Making a bootstrap see the offset charge of a Cooper-pair box with Josephson energy −cos φ − 0.25 cos 2φ − 0.5 cos 4φ

An island has H = 4(n − g)² + V in units of e²/2C, with V = −cos φ − 0.25 cos 2φ − 0.5 cos 4φ and offset charge g = 0.3. The phase has period 2π, and n = −i d/dφ counts Cooper pairs, with no cut-off. Bound the ground energy E₀.

Bounds, including those on the charging energy, ε and the shift, are rounded outwards (lower ones down, upper ones up). Gaps and percentages come from the printed numbers.

The charging energy is 4n² − 2.4n + 0.36. With u = exp(iφ), n − g has the same commutators as n, so squares alone can't prove more than the ground energy at g = 0. But charges are integers, which makes P = n(n − 1) nonnegative.

Subtracting
  1.7n(n − 1)
leaves the charging energy 2.3n² − 0.7n + 0.36, which is at least 0.3067 for all real n. Its offset can only raise the energy, so E₀ ≥ 0.3067 + min ε, where ε is the local energy of any exp F under 2.3n² + V. Take
  F = 0.41 cos φ + 0.01 cos 2φ + 0.01 cos 4φ
  ∂F = −0.41 sin φ − 0.02 sin 2φ − 0.04 sin 4φ
  ε = −0.195615 − 0.07586 cos φ + 0.033475 cos 2φ − 0.01886 cos 3φ − 0.13154 cos 4φ + 0.03772 cos 5φ + 0.00184 cos 6φ + 0.00184 cos 8φ
A sum of squares proves ε ≥ −0.37, so E₀ ≥ −0.0633. On the charge states −1, 0, 1, 2,
  H = [6.76, −0.5, −0.125, 0; −0.5, 0.36, −0.5, −0.125; −0.125, −0.5, 1.96, −0.5; 0, −0.125, −0.5, 11.56],
and the vector (0.08, 1, 0.29, 0.02) gives E₀ ≤ 0.1707.

Level L imposes ⟨O†O⟩ ≥ 0 on products of up to L of V's exponentials, or up to L − 1 and one charge, and ⟨O†PO⟩ ≥ 0 on products of up to L − 1. The duals are checked exactly. The gap is the distance to the best upper bound, relative to the shift E₀(g) − E₀(0) ≈ 0.298.

L | free moments | lower bound without P | with P | gap | seconds
1 | 12 | −0.17 | 0.02 | 0.49 | 0.01
2 | 35 | −0.13141 | 0.16681 | 3.7×10⁻⁴ | 0.05
3 | 59 | −0.13140481 | 0.16692126 | 6.7×10⁻⁸ | 0.2

A trial state with |n| ≤ 30 gives E₀ ≤ 0.16692128. At g = 0, the last bound without P and a similar trial state put E₀(0) in [−0.13140481, −0.13140480], so the shift lies in [0.29832606, 0.29832609]. At level 2 the heaviest term with P is about 2.2 O†PO, with O ≈ 1 − 0.1u − 0.1u⁻¹, rounded to tenths and without any smaller terms.

kept at level 2 (selected cases) | lower bound | part of the full gain
no P | −0.1315 | 0%
only ⟨P⟩ ≥ 0 | 0.0861 | 72.9%
everything | 0.1668 | 100%

The last optimum without P has ⟨n⟩ = g and ⟨n(n − 1)⟩ = −0.18, which no integer charge allows.

As the offset varies:

g | E₀, from level 2 and a trial state
0.1 | [−0.096371, −0.096354]
0.2 | [0.006402, 0.006446]
0.4 | [0.35088, 0.35115]
0.5 | [0.44999, 0.45077]